Barta and Temple with polynomials for a quadratic-plus-quartic potential in a disc

(a) A particle in the unit disc, with ψ = 0 on the boundary, has H = −∇² + V with V = 8r⁴ − 2r² (ħ²/2m = 1). E₀ is its lowest energy with angular momentum ℓ = 1. Enclose E₀.
(b) As in (a), with V = 20r⁴ − 2r².
(c) As in (a), with V = 30r⁴ − 2r².

Bounds are rounded outwards (lower ones down, upper ones up), the second level without V is rounded down, and energy variances are rounded up. Gaps and percentages come from the rounded numbers as printed.

(a) Writing ψ = re^(iθ)f(r) makes f a radial function in 4 dimensions, with ∇²f = f″ + 3f′/r and weight r³.

If f > 0 inside, Barta's inequality gives E₀ ≥ inf U, where U = Hf/f.

For f = (1 − r²)(1 − r²/2) = 1 − 3r²/2 + r⁴/2, Hf = 12 − 14r² + 11r⁴ − 13r⁶ + 4r⁸, and
  (2 − r²)(U − 12) = 8r² + 18r⁴ − 8r⁶ = r⁴(18 − 8r²) + 8r² ≥ 0
so E₀ ≥ 12.

Without V the second level of this sector is j² > 49, with j the second zero of the Bessel function of order 1. As
  V + 1/8 = 1/8 − 2r² + 8r⁴ = 8(r² − 1/8)² ≥ 0
H's second level is E₁ ≥ 49 − 1/8 > 48 = ρ. If E₁ ≥ ρ, then (H − E₀)(H − ρ) ≥ 0, so a state of mean energy η < ρ and variance σ² gives Temple's bounds η − σ²/(ρ − η) ≤ E₀ ≤ η.

For f = 1 − 15r²/8 + 9r⁴/8 − r⁶/4, (H − 15)f = −7r²/8 + 55r⁴/8 − 27r⁶/2 + 19r⁸/2 − 2r¹⁰. Averaging over the normalized measure, ⟨rⁿ⟩ = 4/(n + 4). Then
  ‖f‖² = ⟨1 − 15r²/4 + 369r⁴/64 − 151r⁶/32 + 141r⁸/64 − 9r¹⁰/16 + r¹²/16⟩ = 1 − 5/2 + 369/128 − 151/80 + 47/64 − 9/56 + 1/64 = 379/4480
  (f, (H − 15)f) = ⟨−7r²/8 + 545r⁴/64 − 219r⁶/8 + 2737r⁸/64 − 1175r¹⁰/32 + 285r¹²/16 − 37r¹⁴/8 + r¹⁶/2⟩ = −7/12 + 545/128 − 219/20 + 2737/192 − 1175/112 + 285/64 − 37/36 + 1/10 = 563/40320
  ‖(H − 15)f‖² = ⟨49r⁴/64 − 385r⁶/32 + 4537r⁸/64 − 809r¹⁰/4 + 2531r¹²/8 − 284r¹⁴ + 577r¹⁶/4 − 38r¹⁸ + 4r²⁰⟩ = 49/128 − 77/16 + 4537/192 − 809/14 + 2531/32 − 568/9 + 577/20 − 76/11 + 2/3 = 2227/443520
so η = 15 + (563/40320)/(379/4480) = 51728/3411 and σ² = (2227/443520)/(379/4480) − (563/3411)² < 0.0322. Thus E₀ ≥ 51728/3411 − 0.0322/(48 − 51728/3411) > 15.16407.

So 15.16407 ≤ E₀ ≤ 15.16506, a gap of 0.0067% of the kinetic energy (14.7). Numerically (uncertified) E₀ ≈ 15.164265. On the same scale the lower bounds 12.00000 and 15.16407 miss it by 22% and 0.0013%, and the upper by 0.0054%.

(b) For f = (1 − r²)(1 − r²/2) = 1 − 3r²/2 + r⁴/2, Hf = 12 − 14r² + 23r⁴ − 31r⁶ + 10r⁸, and
  (2 − r²)(U − 12) = 8r² + 42r⁴ − 20r⁶ = r⁴(42 − 20r²) + 8r² ≥ 0
so E₀ ≥ 12.

As
  V + 1/8 = 1/8 − 2r² + 20r⁴ = 8(r² − 1/8)² + 12r⁴ ≥ 0
H's second level is E₁ ≥ 49 − 1/8 > 48 = ρ.

For f = 1 − 3r²/2 + r⁴/2, (H − 17)f = −5 + 23r²/2 + 29r⁴/2 − 31r⁶ + 10r⁸. Averaging over the normalized measure, ⟨rⁿ⟩ = 4/(n + 4). Then
  ‖f‖² = ⟨1 − 3r² + 13r⁴/4 − 3r⁶/2 + r⁸/4⟩ = 1 − 2 + 13/8 − 3/5 + 1/12 = 13/120
  (f, (H − 17)f) = ⟨−5 + 19r² − 21r⁴/4 − 47r⁶ + 255r⁸/4 − 61r¹⁰/2 + 5r¹²⟩ = −5 + 38/3 − 21/8 − 94/5 + 85/4 − 61/7 + 5/4 = 23/840
  ‖(H − 17)f‖² = ⟨25 − 115r² − 51r⁴/4 + 1287r⁶/2 − 2411r⁸/4 − 669r¹⁰ + 1251r¹² − 620r¹⁴ + 100r¹⁶⟩ = 25 − 230/3 − 51/8 + 1287/5 − 2411/12 − 1338/7 + 1251/4 − 1240/9 + 20 = 5723/2520
so η = 17 + (23/840)/(13/120) = 1570/91 and σ² = (5723/2520)/(13/120) − (23/91)² < 20.9. Thus E₀ ≥ 1570/91 − 20.9/(48 − 1570/91) > 16.57.

So 16.57 ≤ E₀ ≤ 17.26, a gap of 4.7% of the kinetic energy (14.8). Numerically (uncertified) E₀ ≈ 16.773. On the same scale the lower bounds 12.00 and 16.57 miss it by 32% and 1.4%, and the upper by 3.3%.

(c) For f = (1 − r²)(1 − r²/2) = 1 − 3r²/2 + r⁴/2, Hf = 12 − 14r² + 33r⁴ − 46r⁶ + 15r⁸, and
  (2 − r²)(U − 12) = 8r² + 62r⁴ − 30r⁶ = r⁴(62 − 30r²) + 8r² ≥ 0
so E₀ ≥ 12.

As
  V + 1/8 = 1/8 − 2r² + 30r⁴ = 8(r² − 1/8)² + 22r⁴ ≥ 0
H's second level is E₁ ≥ 49 − 1/8 > 48 = ρ.

For f = 1 − 9r²/4 + 7r⁴/4 − r⁶/2, (H − 18)f = −7r²/2 + 27r⁴ − 62r⁶ + 107r⁸/2 − 15r¹⁰. Averaging over the normalized measure, ⟨rⁿ⟩ = 4/(n + 4). Then
  ‖f‖² = ⟨1 − 9r²/2 + 137r⁴/16 − 71r⁶/8 + 85r⁸/16 − 7r¹⁰/4 + r¹²/4⟩ = 1 − 3 + 137/32 − 71/20 + 85/48 − 1/2 + 1/16 = 31/480
  (f, (H − 18)f) = ⟨−7r²/2 + 279r⁴/8 − 1031r⁶/8 + 242r⁸ − 2059r¹⁰/8 + 1267r¹²/8 − 53r¹⁴ + 15r¹⁶/2⟩ = −7/3 + 279/16 − 1031/20 + 242/3 − 2059/28 + 1267/32 − 106/9 + 3/2 = 11/10080
  ‖(H − 18)f‖² = ⟨49r⁴/4 − 189r⁶ + 1163r⁸ − 7445r¹⁰/2 + 6838r¹² − 7444r¹⁴ + 18889r¹⁶/4 − 1605r¹⁸ + 225r²⁰⟩ = 49/8 − 378/5 + 1163/3 − 7445/7 + 3419/2 − 14888/9 + 18889/20 − 3210/11 + 75/2 = 827/27720
so η = 18 + (11/10080)/(31/480) = 11729/651 and σ² = (827/27720)/(31/480) − (11/651)² < 0.462. Thus E₀ ≥ 11729/651 − 0.462/(48 − 11729/651) > 18.0014.

So 18.0014 ≤ E₀ ≤ 18.0169, a gap of 0.10% of the kinetic energy (15.0). Numerically (uncertified) E₀ ≈ 18.01396. On the same scale the lower bounds 12.0000 and 18.0014 miss it by 40% and 0.084%, and the upper by 0.020%.